A moment hierarchy for spins 3/2 on a polyhedron of 4 triangles and 10 quadrilaterals

All 14 sites have spin s = 3/2. H = Σ J Sᵢ·Sⱼ over 26 bonds:
J = 1 on the path 1–2–…–14, 1–4, 1–7, 2–13, 3–11, 3–12, 4–6, 5–9, 5–11, 6–8, 7–13, 8–14, 10–14, 12–14
It has 2.7×10⁸ states and 8 site symmetries. Enclose its ground-state energy E₀.

Bounds are rounded outwards (lower ones down, upper ones up). Gaps and percentages come from the printed bounds.

Luttinger–Tisza. As a matrix, J + diag(μ) ⪰ 0 for μ = 3 on {1…5,7…11,13,14} and 2 on {6,12}. Then H + ½Σ μSᵢ² is a sum of squares, and E₀ ≥ −½Σ μ s(s+1) = −½(12×3×3.75 + 2×2×3.75) ≥ −75.000. With s² instead, unentangled states have ⟨H⟩ ≥ −45.000.

Or split H into solvable pieces and their symmetry images, and add up the minima. S(A) sums the spins on the sites A:
  0.5 S₁·S(2,4,7) ≥ −0.5×(3/2)×(9/2 + 1) = −4.125; likewise S₂·S(1,3,13), S₉·S(5,8,10) and S₁₀·S(9,11,14)
  0.5 S₃·S(2,4) ≥ −0.5×(3/2)×(3 + 1) = −3 [8 images]
  0.5 S(3,11,12)² ≥ 0.5×(1/2)×(3/2) = 0.375; likewise S(4,5,6)², S(6,7,8)² and S(12,13,14)²
Pairs in several pieces get their full J: 2×0.5 = 1 on 1–2, 1–4, 3–4 (and pairs equivalent by symmetry). Subtract the squares' s(s+1) terms, 6×3.75 = 22.5. So E₀ ≥ −4×4.125 − 8×3 + 4×0.375 − 22.5 = −61.5. Luttinger–Tisza's optimum would make 0.5 S₁·S(2,4,7) ≈ −5.6, below its minimum.

From above, couple spins of sizes a and b to c (a ⊗ b → c), step by step. In a coupled state Sᵢ acts as gᵢS(A) (projection theorem), with g = 1 at first. Joining A to B adds the energy K times the product S(A)·S(B), where K = Σ J gᵢgⱼ over the bonds between them:
  Align S(2,4,7) to 9/2: g = 1/3.
  Align S(3,13) to 3: g = 1/2.
  Align S(5,10) to 3: g = 1/2.
  Align S(6,9,14) to 9/2: g = 1/3.
  S(6,9,14) with S₈, 9/2 ⊗ 3/2 → 3: product (12 − 24.75 − 3.75)/2 = −8.25, K = 3×1×(1/3) = 1, energy −8.25; g scales by (24.75 − 8.25)/12 = 11/8 and −3/8.
  S(6,8,9,14) with S₁₁, 3 ⊗ 3/2 → 9/2: product (24.75 − 12 − 3.75)/2 = 4.5, K = 0, energy 0; g scales by (12 + 4.5)/24.75 = 2/3 and 1/3.
  S(5,10) with S(6,8,9,11,14), 3 ⊗ 9/2 → 3/2: product (3.75 − 12 − 24.75)/2 = −16.5, K = 4×1×(11/36)×(1/2) + 2×1×(1/3)×(1/2) = 17/18, energy −187/12; g scales by (12 − 16.5)/3.75 = −6/5 and 11/5.
  S₁ with S(2,4,7), 3/2 ⊗ 9/2 → 3: product (12 − 3.75 − 24.75)/2 = −8.25, K = 3×1×(1/3) = 1, energy −8.25; g scales by (3.75 − 8.25)/12 = −3/8 and 11/8.
  S(5,6,8,9,10,11,14) with S₁₂, 3/2 ⊗ 3/2 → 1: product (2 − 3.75 − 3.75)/2 = −2.75, K = 1×(11/15) + 1×(121/180) = 253/180, energy −2783/720; g scales by 1/2 and 1/2.
  S(1,2,4,7) with S(5,6,8…12,14), 3 ⊗ 1 → 4: product (20 − 12 − 2)/2 = 3, K = 1×(−3/10)×(11/24) + 2×1×(121/360)×(11/24) + 1×(−11/40)×(11/24) = 77/1728, energy 77/576; g scales by (12 + 3)/20 = 3/4 and 1/4.
  S(1,2,4…12,14) with S(3,13), 4 ⊗ 3 → 1: product (2 − 20 − 12)/2 = −15, K = 4×1×(11/32)×(1/2) + 1×(11/120)×(1/2) + 2×1×(1/8)×(1/2) + 1×(121/1440)×(1/2) = 2593/2880, energy −2593/192.
So E₀ ≤ −2×8.25 − 187/12 − 2783/720 + 77/576 − 2593/192 < −49.320, with S = 1.

Matrix-product states of spin 0 keeping 10, 30, 100 and 300 multiplets (13 s) certify E₀ ≤ −51.839, −53.352, −53.777 and −53.821. From below, minimize ⟨H⟩ over moments that obey ⟨O†O⟩ ≥ 0 for O in a growing span of operators, and two commutator conditions that any ground state meets. Quadratics are Sᵢ·Sⱼ, Sᵢ×Sⱼ and the symmetric traceless tensors SᵢᵃSⱼᵇ (also with i = j). Gaps are relative to the best trial energy, −53.821:
  the identity and the 14 spins, which is Luttinger–Tisza with the best μ (19 moments, <0.1 s): E₀ ≥ −75.000, gap 39%
  + quadratics on the 26 bonds (210 moments, 0.2 s): E₀ ≥ −55.424, gap 3.0%
  + quadratics on 66 pairs within distance 2 (576 moments, 0.7 s): E₀ ≥ −54.947, gap 2.1%
  + quadratics on all 91 pairs (623 moments, 1 s): E₀ ≥ −54.836, gap 1.9%
  + ⟨[H, Sᵢ·Sⱼ×Sₖ]⟩ = 0 (623 moments, 0.9 s): E₀ ≥ −54.815, gap 1.8%
  + ⟨[O†, [H, O]]⟩ ≥ 0 (623 moments, 4 s): E₀ ≥ −54.620, gap 1.5%
  + Sᵢ(Sⱼ·Sₖ) and Sᵢ·Sⱼ×Sₖ on connected sites (3981 moments, 33 s): E₀ ≥ −54.061, gap 0.45%
So −3.8615 ≤ E₀/14 ≤ −3.8443. Entanglement gains at least −45 + 53.821 = 8.821, and the enclosure's width, 0.24, is 2.7% of that.

The quadratics gain 20.164 in reaching −54.836. That bound falls to −56.460 (8% of the gain lost) without Sᵢ·Sⱼ, falls to −66.264 (57% of the gain lost) without Sᵢ×Sⱼ and falls to −54.865 (under 1% of the gain lost) without the tensors.

Uncertified mean ⟨Sᵢ·Sⱼ⟩ in the last relaxation (trial state in brackets), for 46 of the 91 pairs:
  distance 1: −2.69 (−2.68) on 2 pairs like 1–2, −2.66 (−2.66) on 8 pairs like 1–4, −2.68 (−2.68) on 4 pairs like 3–4, −1.07 (−1.03) on 4 pairs like 3–11, −1.55 (−1.54) on 8 pairs like 3–12
  distance 2: 2.14 (2.14) on 8 pairs like 1–3, 0.81 (0.78) on 8 pairs like 1–5
  distance 3: −0.81 (−0.78) on 2 pairs like 1–9
  distance 4: 0.78 (0.74) on 2 pairs like 1–10
The pieces' gap of 14% arises as the trial state's unrounded correlations give 0.5 S₁·S(2,4,7) ≈ −4.00 against −4.125, 0.5 S₃·S(2,4) ≈ −2.67 against −3 and 0.5 S(3,11,12)² ≈ 1.5 against 0.375.

With ⟨H⟩ at most the trial energy, quadratics and commutators certify that in any ground state ⟨Sᵢ·Sⱼ⟩, averaged over the 4 pairs like 3–11, is in [−1.81, −0.05], out of [−3.75, 2.25]. Likewise S(S+1) ≤ 3.8, so the total spin is at most 1.